Barta's bound for the XY model on a tetrahedron inside an eight-membered ring

For 12 spins 1/2, H = Σ (−SᵢˣSⱼˣ − SᵢʸSⱼʸ) over 26 bonds: the path 5–6–…–12, 1–2, 1–3, 1–4, 1–5, 1–6, 1–12, 2–3, 2–4, 2–6, 2–7, 2–8, 3–4, 3–8, 3–9, 3–10, 4–10, 4–11, 4–12, 5–12. Bound the lowest energy E with total Sᶻ = 0, and the step from E to the lowest energy with Sᶻ = 1.

Bounds are rounded outwards (lower ones down, upper ones up) unless marked “about”, and the stars' minima are rounded down. Errors and the step's range come from the printed bounds.

Every exchange element is −1/2, though the graph has odd loops, so E ≥ min Hψ/ψ for any ψ > 0 on the 924 configurations with 6 spins down. If a counts antiparallel bonds, ψ = 1 has Hψ/ψ = −0.5a. As a is at most 18 and averages 26×2×6×6/(12×11) = 156/11, −9 ≤ E ≤ −7.090.

Take ψ = tᵃ with t = 1.11. Exchanging an antiparallel bond's spins adds −½t^(the change in a) to the diagonal energy. The worst configuration at each a:
a | configurations | down spins of the worst | Hψ/ψ
18 | 20 | {1,3,5,7,9,11} | −½(4 + 6t⁻¹ + 4t⁻² + 4t⁻³) ≥ −7.789
17 | 96 | {3,4,5,6,8,10} | −½(2t + 3 + 6t⁻¹ + 5t⁻² + t⁻³) ≥ −7.708
16 | 156 | {1,3,4,5,7,10} | −½(t² + 4t + 6 + 3t⁻¹ + 2t⁻³) ≥ −7.919
15 | 168 | {2,3,4,5,8,10} | −½(3t² + 5t + 2 + 4t⁻¹ + t⁻³) ≥ −7.791
14 | 172 | {1…5,9} | −½(2t³ + 4t² + 4 + 4t⁻¹) ≥ −7.634
13 | 112 | {1…5,8} | −½(t⁴ + 3t³ + 4t² + 2t + 1 + 2t⁻¹) ≥ −7.786
12 | 96 | {1,2,3,4,6,10} | −½(4t⁴ + 4t³ + 4t) ≥ −7.992
11 | 64 | {1…6} | −½(2t⁴ + 4t³ + 3t² + t + 1) ≥ −7.157
10 | 24 | {1,2,3,5,6,7} | −½(3t⁴ + t³ + 2t² + 2t + 1 + t⁻²) ≥ −6.209
9 | 8 | {1,2,3,6,7,8} | −½(t⁶ + 2t⁴ + 2t³ + 2t² + 2t) ≥ −6.164
8 | 8 | {1,2,5,6,7,8} | −½(t⁶ + 2t⁴ + 2t³ + 3t²) ≥ −5.670
So E ≥ −7.992. Raising t worsens the row a = 12, and lowering it a = 16. Numerically, those values of a hold 4.7% and 25% of the true state's weight.

For comparison, a star of d bonds with Sᶻ = m has its lowest level at −Δ/4 − ½√((d+1)²/4 + (Δ² − 1)m²) if |m| ≤ (d − 1)/2, where Δ = 0 is the zz coupling. Its polarized states, at Δd/4, lie higher. H is half the sum of the stars of 3, 4 and 6 bonds around every site, with the minima −4/4, −½√(2.5² − 1×0.5²) and −½√(3.5² − 1×0.5²), so E ≥ ½(−4×1 − 4×1.225 − 4×1.733) = −7.916.

The eigenvector certifies −7.39908 ≤ E ≤ −7.39907. Barta's and Rayleigh's bounds, each optimized, with parameters counted after symmetry and errors relative to that upper end:
  tᵃ (1 parameter): −7.919 (7.0%) and −7.364 (0.47%)
  a factor per bond (5 parameters): −7.751 (4.8%) and −7.381 (0.24%)
  + pairs at distance 2 (9 parameters): −7.519 (1.6%) and −7.39809 (0.013%)
  + all pairs (10 parameters): −7.452 (0.72%) and −7.39885 (0.0030%)
Rayleigh's best t is about 1.148, and at its unrounded value Barta's bound is about −8.8.

With 5 spins down, such functions give [−7.272, −7.20009]. So by them alone the step lies between −7.272 + 7.39885 = 0.12685 and −7.20009 + 7.452 = 0.25191. That sector's eigenvector certifies [−7.20048, −7.20047], and the two eigenvectors narrow the difference to [0.19859, 0.19861].